Positive kernels for the spin-½ chain with XX couplings 1/r³ and short-range XX bonds

Each site n ∈ ℤ has a spin Sₙ of length ½ (ħ = 1), and

H = Σₙ Σᵣ J(r) (SˣₙSˣₙ₊ᵣ + SʸₙSʸₙ₊ᵣ) + Σₙ [−0.5 (SˣₙSˣₙ₊₁ + SʸₙSʸₙ₊₁)],

with J(r) = 1/r³ for every r ≥ 1. Bound the ground-state energy per site, e, with no cut-off on the range.

Bounds are rounded outwards (lower ones down, upper ones up), and each term of a lower bound, such as the self-energy, is rounded down. Gaps and percentages come from the printed numbers.

For a block of ℓ adjacent spins with total spin T, let Q(ℓ) = (Tˣ)² + (Tʸ)² ≥ 0. Summed over positions, it holds each pair at distance r < ℓ with weight 2(ℓ − r), and each [(Sˣₙ)² + (Sʸₙ)²] with weight ℓ. Since J = 1, 1/8, 1/27, 1/64, 1/125, 1/216, … is convex, the numbers a(ℓ) = [J(ℓ − 1) − 2J(ℓ) + J(ℓ + 1)]/2 are positive: a(4) ≈ 0.00689, a(5) ≈ 0.00213, a(6) ≈ 0.000828, a(7) ≈ 0.000376, …. Per site, the sum of a(ℓ)Q(ℓ) over ℓ ≥ 4 is ½G(0) [(Sˣₙ)² + (Sʸₙ)²] + Σᵣ G(r) [SˣₙSˣₙ₊ᵣ + SʸₙSʸₙ₊ᵣ], where G equals J for r ≥ 3 and continues inwards along a straight line, G(2) = 101/1728, G(1) = 23/288 and G(0) = 175/1728. G is called a positive kernel because this operator is nonnegative. Odd blocks have half-integer spin and Q ≥ 1/2, so it is even at least (1/2)[a(5) + a(7) + …] ≥ 0.0013.

Taking that operator out of H leaves J − G = 265/288 at r = 1 and 115/1728 at r = 2, the short-range terms, and the self-energy −(175/3456) [(Sˣₙ)² + (Sʸₙ)²] = −175/6912. Apart from that constant, this is the sum of the translates of

K = (121/576) (Sˣ₁Sˣ₂ + Sʸ₁Sʸ₂ + Sˣ₂Sˣ₃ + Sʸ₂Sʸ₃) + (115/1728) (Sˣ₁Sˣ₃ + Sʸ₁Sʸ₃),

and so at least K's lowest level per site. The sectors of K begin at −0.13283 for total Sᶻ = ±½ (3 states) and 0 for ±3/2 (1). So e ≥ −0.1329 − 0.0254 + 0.0013 = −0.157.

A matrix-product state of bond dimension 24, with blocks of over 49 spins bounded piecewise by Cauchy–Schwarz, gives e ≤ −0.1404. It has ⟨Q(4)⟩ = 0.50, ⟨Q(5)⟩ = 0.65, ⟨Q(6)⟩ = 0.60, ⟨Q(7)⟩ = 0.72 and ⟨Q(12)⟩ = 0.85. Its Σ a(ℓ)[⟨Q(ℓ)⟩ − min Q(ℓ)] over 4 ≤ ℓ ≤ 49 is 0.0047, which is 28% of the gap from −0.1404 down to −0.157.

Using only blocks with ℓ ≥ 6 gives G(0), …, G(4) ≈ 0.0249, 0.0215, 0.0181, 0.0147, 0.01137, so J − G ≈ 0.9785, 0.1069, 0.0223, 0.0043. Sharing each remaining term unevenly among its copies on five spins gives

K = 0.1 (Sˣ₁Sˣ₂ + Sʸ₁Sʸ₂) + 0.13925 (Sˣ₂Sˣ₃ + Sʸ₂Sʸ₃) + 0.13925 (Sˣ₃Sˣ₄ + Sʸ₃Sʸ₄) + 0.1 (Sˣ₄Sˣ₅ + Sʸ₄Sʸ₅) + 0.05 (Sˣ₁Sˣ₃ + Sʸ₁Sʸ₃) + 0.0069 (Sˣ₂Sˣ₄ + Sʸ₂Sʸ₄) + 0.05 (Sˣ₃Sˣ₅ + Sʸ₃Sʸ₅) + 0.01115 (Sˣ₁Sˣ₄ + Sʸ₁Sʸ₄) + 0.01115 (Sˣ₂Sˣ₅ + Sʸ₂Sʸ₅) + 0.0043 (Sˣ₁Sˣ₅ + Sʸ₁Sʸ₅).

The sectors of K begin at −0.14151 for total Sᶻ = ±½, −0.099 for ±3/2 and 0 for ±5/2. So e ≥ −0.1416 − 0.0063 (self-energy) + 0.0002 (odd blocks) − 0.0001 (rounding of the couplings) = −0.1478.

Below, couplings that fit in a cluster are bounded by minimizing over density matrices with equal left and right marginals. The longer ones are each set to their least value, −0.5 J(r), or absorbed in a kernel that equals J at those distances. It is the straight line, or an optimized one that may hold any squares of weighted sums of 25 adjacent spins and reweight the odd blocks. A gap is the distance to −0.1404 as a fraction of |e| ≈ 0.1404.

spins | ΣJ beyond the cluster | bond by bond | gap | straight line | gap | optimized | gap | its time
3 | 0.077 | −0.187 | 33% | −0.157 | 12% | −0.157 | 12% | 0.09 s
4 | 0.040 | −0.182 | 30% | −0.157 | 12% | −0.157 | 12% | 0.1 s
5 | 0.024 | −0.159 | 13% | −0.1474 | 5.0% | −0.1472 | 4.8% | 0.2 s
6 | 0.016 | −0.157 | 12% | −0.1473 | 4.9% | −0.1472 | 4.8% | 0.2 s
7 | 0.012 | −0.1496 | 6.6% | −0.1442 | 2.7% | −0.1442 | 2.7% | 0.2 s
8 | 0.0088 | −0.1491 | 6.2% | −0.1442 | 2.7% | −0.1442 | 2.7% | 2 s

Altogether −0.1442 ≤ e ≤ −0.1404. The lower bound comes from the table's optimized entry for eight spins, by a separate certificate that is not printed. On eight spins the optimized kernel leaves a gap of 0.0038, 2.3 times smaller than the 0.0087 from bounding far bonds one by one. The kernels there, and the uncertified means of SˣₙSˣₙ₊ᵣ + SʸₙSʸₙ₊ᵣ, are:

r | J | straight-line G | optimized G | mean with the optimized G | in the trial state
0 | – | 0.0066 | 0.0069 | – | –
1 | 1.0 | 0.0060 | 0.0062 | −0.323 | −0.314
2 | 0.13 | 0.0054 | 0.0057 | 0.175 | 0.164
3 | 0.037 | 0.0049 | 0.0050 | −0.160 | −0.134
4 | 0.016 | 0.0043 | 0.0045 | 0.141 | 0.106
5 | 0.0080 | 0.0037 | 0.0039 | −0.160 | −0.094
6 | 0.0046 | 0.0031 | 0.0033 | 0.175 | 0.082
7 | 0.0029 | 0.0025 | 0.0027 | −0.323 | −0.075